The form factor and mean inverse radius of a particle in an exponential well, for l = 1

One particle moves in the 3D continuum with H = −½∇² + V, where V = −12 exp(−r). Its lowest state with angular momentum l = 1 is ψ, with energy E₀. Enclose the form factor F = ⟨sin(qr)/(qr)⟩ at q = 3/2 and the mean inverse radius ⟨1/r⟩, using trial functions that are r exp(−κr) times a polynomial of n terms. Bounds are rounded outwards. Widths are taken from the printed bounds; other table entries, intermediate steps and diagnostics use unrounded values.

The bound τ is rounded up, except where it multiplies another number. The table's energies E are rounded up too.

Since r exp(−r) ≤ 1/e < 3/8, V ≥ −9/(2r), and the second l = 1 level is at least that Coulomb problem's, β = −9/8.

Take the radial trial function φ = g = r exp(−7r/4). Averages over the density g²r² are [rᵏ exp(−μr)] = (16807/768)(k + 4)!/(7/2 + μ)^(k + 5). Hφ = hg, with h = 7/(2r) − 49/32 − 12 exp(−r). So E = [h] ≈ 49/16 − 49/32 − 3.415536 ≈ −1.8843, and [h²] ≈ 2401/192 − 2401/256 + 2401/1024 − 26.89735 + 10.46008 + 15.02759 ≈ 4.06135, which before rounding leaves the variance σ² ≈ 0.51081. By Temple and Eckart, φ's angle to ψ has tan θ ≤ τ = σ/(β − E) = 0.71471/0.75929 ≈ 0.9413.

Expanding ⟨ψ|A|φ⟩ about either state shows that their means differ by at most τ(Δ + Δ_ψ), where Δ and Δ_ψ are the standard deviations of A in φ and ψ. For A = sin(3r/2)/(3r/2), φ has ⟨A⟩ = 588245/1414562 ≈ 0.4158 and ⟨A²⟩ = 171451/614125, so Δ = 0.3260. The gap limits ψ's spread: Aψ's excited part has the energy ½⟨A′²⟩, so Δ_ψ² ≤ ⟨A′²⟩/(2(β − E)) ≤ 0.6087², as |A′| ≤ 3/4. So ⟨A⟩ ≤ 0.4158 + 0.9413×(0.3260 + 0.6087) ≈ 1.296, and likewise ⟨A⟩ ≥ −0.464. Trivially, also ⟨A⟩ ≤ 1.

For A = 1/r, φ has ⟨A⟩ = 7/8 = 0.875 and ⟨A²⟩ = 49/48, so Δ = 0.5052. For l = 1, the kinetic energy T obeys T/2 − 9/(2r) ≥ −81/16, so T ≤ 2(H + 81/16), and Hardy's 1/r² ≤ 8T/9 gives Δ_ψ² ≤ 5.650 − ⟨A⟩² ≤ 2.376², with the lower bound found next. So ⟨A⟩ ≤ 0.8750 + 0.9413×(0.5052 + 2.376) ≈ 3.59. From below, A ≥ 0 is enough (Weinhold): ⟨A⟩ ≥ ⟨ψ|A|φ⟩²/0.8750 ≥ (0.8750 − 0.9413×0.5052)²/(0.8750(1 + τ²)) ≈ 0.09669.

Each row takes the round κ with the least τ, in a range set by a numerical estimate of ⟨r⟩, with round coefficients up to n = 2 and Ritz vectors beyond, all evaluated in exact rationals. The times leave out the search:
n | κ | ms | E | σ | τ | F in φ | in ψ | ⟨1/r⟩ in φ | in ψ
1 | 7/4 | 0.3 | −1.88428 | 0.715 | 0.942 | 0.4158 | [−0.47, 1.00] | 0.8750 | [0.09, 3.59]
2 | 8/3 | 0.6 | −1.98883 | 0.176 | 0.204 | 0.5202 | [0.347, 0.693] | 0.9785 | [0.75, 1.53]
3 | 10/3 | 2 | −1.99272 | 0.101 | 0.117 | 0.5447 | [0.448, 0.641] | 0.9982 | [0.87, 1.31]
4 | 10/3 | 3 | −1.99348 | 0.0670 | 0.0772 | 0.5395 | [0.475, 0.604] | 0.9941 | [0.91, 1.20]
6 | 10/3 | 4 | −1.99374 | 0.00438 | 0.00504 | 0.5389 | [0.5346, 0.5431] | 0.9936 | [0.988, 1.007]
8 | 10/3 | 5 | −1.99374 | 0.000210 | 0.000242 | 0.53885 | [0.53865, 0.53906] | 0.99360 | [0.99336, 0.99423]
12 | 11/3 | 13 | −1.99374 | 1.53×10⁻⁵ | 1.77×10⁻⁵ | 0.538853 | [0.538838, 0.538868] | 0.993598 | [0.993581, 0.993645]

The last intervals are 0.0056% and 0.0064% of their middles wide. Finite differences (uncertified) give F = 0.5389 and ⟨1/r⟩ = 0.9936, and the rest of the spectrum from −0.274, so β keeps 51% of the gap. The worked φ's true tan θ is 0.24, against 0.95. For F, the true Δ_ψ is 0.265, against the last row's bound of 0.569.